The ground-state spin of Mn₁₂ as a 12-site fragment of the face-centred cubic lattice

All 12 sites are Mn³⁺ (s = 2). H = Σ J Sᵢ·Sⱼ over 16 bonds (model values, cm⁻¹):
J = 4 on 1–2, 1–3, 2–3, 3–5, 3–6, 4–5, 4–7, 5–7, 6–8, 6–9, 7–10, 8–9, 8–10, 10–11, 10–12, 11–12
Without diagonalizing, which total spin from 0 to 24 has the least energy E(S)? M is the total Sᶻ.

Bounds are rounded outwards (lower ones down, upper ones up). Differences and the percentage come from the printed bounds.

Lieb–Mattis fails on the loop 1–2–3–1, with its 3 antiferromagnetic bonds. A best collinear state turns 2, 5, 6, 10 down and frustrates 1–3, 4–7, 8–9, 11–12, for an energy −256 + 2×64 = −128 and |M| = 8. Others tie with it at |M| = 0 and 4. A matrix-product state certifies E(1) ≤ −195.36. Any sector with a lower bound above that is out.

Split H − 8M into solvable pieces, whose minima add up to a lower bound. S(A) sums the spins on the sites A, and a ⊗ b → c gives the sizes of two spins and of their sum. M′ is a piece's own M:
  4 S₃·S(5,6) is least at 2 ⊗ 4 → 2: 4×(−10) = −40; likewise S₁₀·S(7,8)
  2 S(1,2,3)² − 8M′ is least at spin 1: 2×2 − 8×1 = −4; likewise S(10,11,12)²
  2 S(4,5,7)² − 8M′ is least at spin 1: 2×2 − 8×1 = −4; likewise S(6,8,9)²
The pieces' fields total 8 on every site. Subtract the squares' s(s+1) terms, 144. The sum is −2×40 − 2×4 − 2×4 − 144 = −240, so at M = S, E(S) ≥ −240 + 8S. That reaches −195.36 at S ≈ 5.58, and excludes S ≥ 6.

A moment bound minimizes ⟨H⟩ requiring only ⟨O†O⟩ ≥ 0 for spin polynomials O of a given degree (at degree 3, scalars and vectors on connected sites), and that S² acts as S(S+1) in the moments used. Optimality adds two facts about a sector's lowest state: ⟨[H, Sᵢ·Sⱼ×Sₖ]⟩ = 0, and ⟨[O, [H, O]]⟩ ≥ 0 for O = Σ c Sᵢ·Sⱼ. Certified bounds on E(S) (costs are for S = 1), with a dash where one wasn't run:
S | multiplets | degree 1 (17 moments, <0.1 s) ≥ | degree 2 (366, 0.5 s) ≥ | + optimality (366, 0.4 s) ≥ | + degree 3 (1008, 1 s) ≥ | trial ≤
0 | 383,251 | −240.01 | −198.82 | −198.65 | −197.61 | −195.33
1 | 1,106,886 | −239.01 | −197.85 | −197.68 | −196.65 | −195.36
2 | 1,709,566 | −237.01 | −195.83 | −195.65 | −194.57 | −193.67
3 | 2,134,286 | −234.01 | −192.75 | – | – | –
4 | 2,353,626 | −230.01 | −188.60 | – | – | –
5 | 2,371,666 | −225.01 | −183.34 | – | – | –
The spins not listed are already excluded.

Degree 1 removes none; degree 2 removes S = 3, 4 and 5; optimality removes none; degree 3 removes S = 2. E(1) is enclosed to 1.29 cm⁻¹ (0.66% of 195.36). The bounds don't decide between S = 0 and 1. The trial energy for S = 0 is 0.03 cm⁻¹ above that for 1, and E(0) is enclosed to 2.28.

Uncertified mean ⟨Sᶻᵢ⟩ at M = S = 1 in the last relaxation (trial state in brackets): 0.01 (0.14) on {1,2,11,12}, 0.22 (0.06) on {3,10}, 0.67 (0.25) on {4,9}, −0.21 (−0.04) on {5,6,7,8}. Over all sites they add up to M, apart from rounding.